The 0–0 Franck–Condon factor for ²³Na¹⁶O⁻ → ²³Na¹⁶O

In the photodetachment of ²³Na¹⁶O⁻, each electronic state has a vibrational Hamiltonian H = −B d²/dρ² + V on ρ = r/rₑ > 0, where r is the bond length and z = 1 − 1/ρ. In cm⁻¹, for the reduced mass 9.4324 u, without rotation or electron spin:

²³Na¹⁶O⁻ (³Π): rₑ = 2.149 Å, B = 0.387, V = 98300z² − 134000z³ + 17000z⁴ − 114000z⁵ + 920000z⁶, fitted to CCSD(T)/def2-TZVPPD energies from 1.86 to 2.77 Å.
²³Na¹⁶O (²Π): rₑ = 2.045 Å, B = 0.4274, V = 144200z² − 166000z³ + 20000z⁴ + 5000z⁵ + 1300000z⁶, fitted to CCSD(T)/def2-TZVPP energies from 1.76 to 2.59 Å.

Outside those ranges each V is only made to keep a single well. These rounded numbers define the problem. Use energy bounds to enclose q, the squared overlap in r of the two exact ground states. All claims are about this model, not about experiment.

Bounds, including any figure marked "at least", are rounded outwards (lower ones down, upper ones up), with Eckart's ε − L and α rounded up, and β − L down. Percentages, ratios and ⟨V⟩ (as ε less the kinetic energy) come from the printed numbers, but ε − L for several functions does not.

If a trial state has energy ε, and L ≤ E₀ and ε < β ≤ E₁, then Eckart's inequality limits its angle α from the ground state: sin²α ≤ (ε − L)/(β − L), in radians. A better L is Temple's, ε − σ²/(β − ε), where σ² is the energy variance. Kratzer's potential D(z − η)² supplies a first L, and β, through its levels D(1 − η)²(1 − g/n²), with g = D/B and n = v + ½ + √(g + ¼).

For ²³Na¹⁶O⁻, V ≥ 62500(z − 0.0004)² − 0.03 (g = 161500) gives L = 155.1, and V ≥ 62700(z − 0.001)² − 1 gives β = 462.8. The state ρ^503.03 exp(−501ρ) has kinetic energy 0.387·501²/1005.06 = 96.648 and ⟨V⟩ ≈ 97.596, so ε ≤ 194.244. Then sin²α ≤ 39.2/307.7, and α ≤ 0.365. Its energy variance is 109.1, so Temple's bound is L = 193.837, which gives sin²α ≤ 0.407/268.9 and α ≤ 0.0390. On a grid, uncertified, α = 0.0089.

For ²³Na¹⁶O, V ≥ 107030(z − 0.00032)² − 0.05 (g = 250420) gives L = 213.4, and V ≥ 107000(z − 0.0009)² − 1 gives β = 636.6. The state ρ^580.86 exp(−579ρ) has kinetic energy 0.4274·579²/1160.72 = 123.442 and ⟨V⟩ ≈ 124.094, so ε ≤ 247.536. Then sin²α ≤ 34.2/423.2, and α ≤ 0.289. Its energy variance is 106.4, so Temple's bound is L = 247.261, which gives sin²α ≤ 0.275/389.3 and α ≤ 0.0266. On a grid, uncertified, α = 0.0070.

In r the trial states decay as exp(−233.13169r) and exp(−283.12958r), and peak at 2.1577 and 2.0516 Å. With I(n, k) = Γ(n)/kⁿ their overlap is

I(1084.89, 516.26127)/√(I(1007.06, 466.26338)·I(1162.72, 566.25916)) ≈ 0.70757 ≈ cos 0.78474.

Angles between states obey the triangle inequality, so with Temple's bounds the exact states are 0.78474 ± 0.0656 apart, and 0.43 ≤ q ≤ 0.57. The table's later rows mix in neighbouring powers of ρ, equally on both sides, and θ is the angle between the two trial states.

functions | L from | ε − L of ²³Na¹⁶O⁻ | α of ²³Na¹⁶O⁻ | ε − L of ²³Na¹⁶O | α of ²³Na¹⁶O | θ | q | width/0.50217 | time
1 | Kratzer | 39.2 | 0.365 | 34.2 | 0.289 | 0.7847 | [0.01, 0.99] | 195% | –
1 | Temple | 0.407 | 0.0390 | 0.275 | 0.0266 | 0.78474 | [0.43, 0.57] | 28% | 6 ms
3 | Temple | 0.402 | 0.0387 | 0.273 | 0.0265 | 0.78482 | [0.43, 0.57] | 28% | 8 ms
5 | Temple | 0.000571 | 0.00146 | 0.000233 | 0.000774 | 0.783312 | [0.4998, 0.5044] | 0.92% | 10 ms
7 | Temple | 8.66×10⁻⁶ | 0.000180 | 2.03×10⁻⁶ | 7.23×10⁻⁵ | 0.7833071 | [0.50183, 0.50235] | 0.10% | 20 ms
9 | Temple | 7.60×10⁻⁷ | 5.32×10⁻⁵ | 1.58×10⁻⁷ | 2.02×10⁻⁵ | 0.78330686 | [0.50201, 0.50217] | 0.032% | 30 ms

Three functions gain almost nothing over one. From 1 to 9 functions the sum of Temple's two gaps shrinks 740000-fold, but that of the angles, which go as their square roots, only 890-fold. In the last row ²³Na¹⁶O⁻ contributes 72% of the total. Harmonic states exp(−a(r − rₑ)²/2), with a₁ = 109.131 and a₂ = 138.892 Å⁻² and centres 0.104 Å apart, would give q = [2√(a₁a₂)/(a₁ + a₂)]·exp(−0.104²a₁a₂/(a₁ + a₂)) ≈ 0.5126, too high by at least 0.010. Since q > ½, no other level of ²³Na¹⁶O can take a larger share than v = 0. The nine functions put the zero-point energies in [194.15185, 194.15186] and [247.46435, 247.46436], so it changes by an amount in [53.31249, 53.31251] cm⁻¹.

Gaps and ratios use the printed bounds unless stated. Intermediate decimals and uncertified values are each rounded from full precision.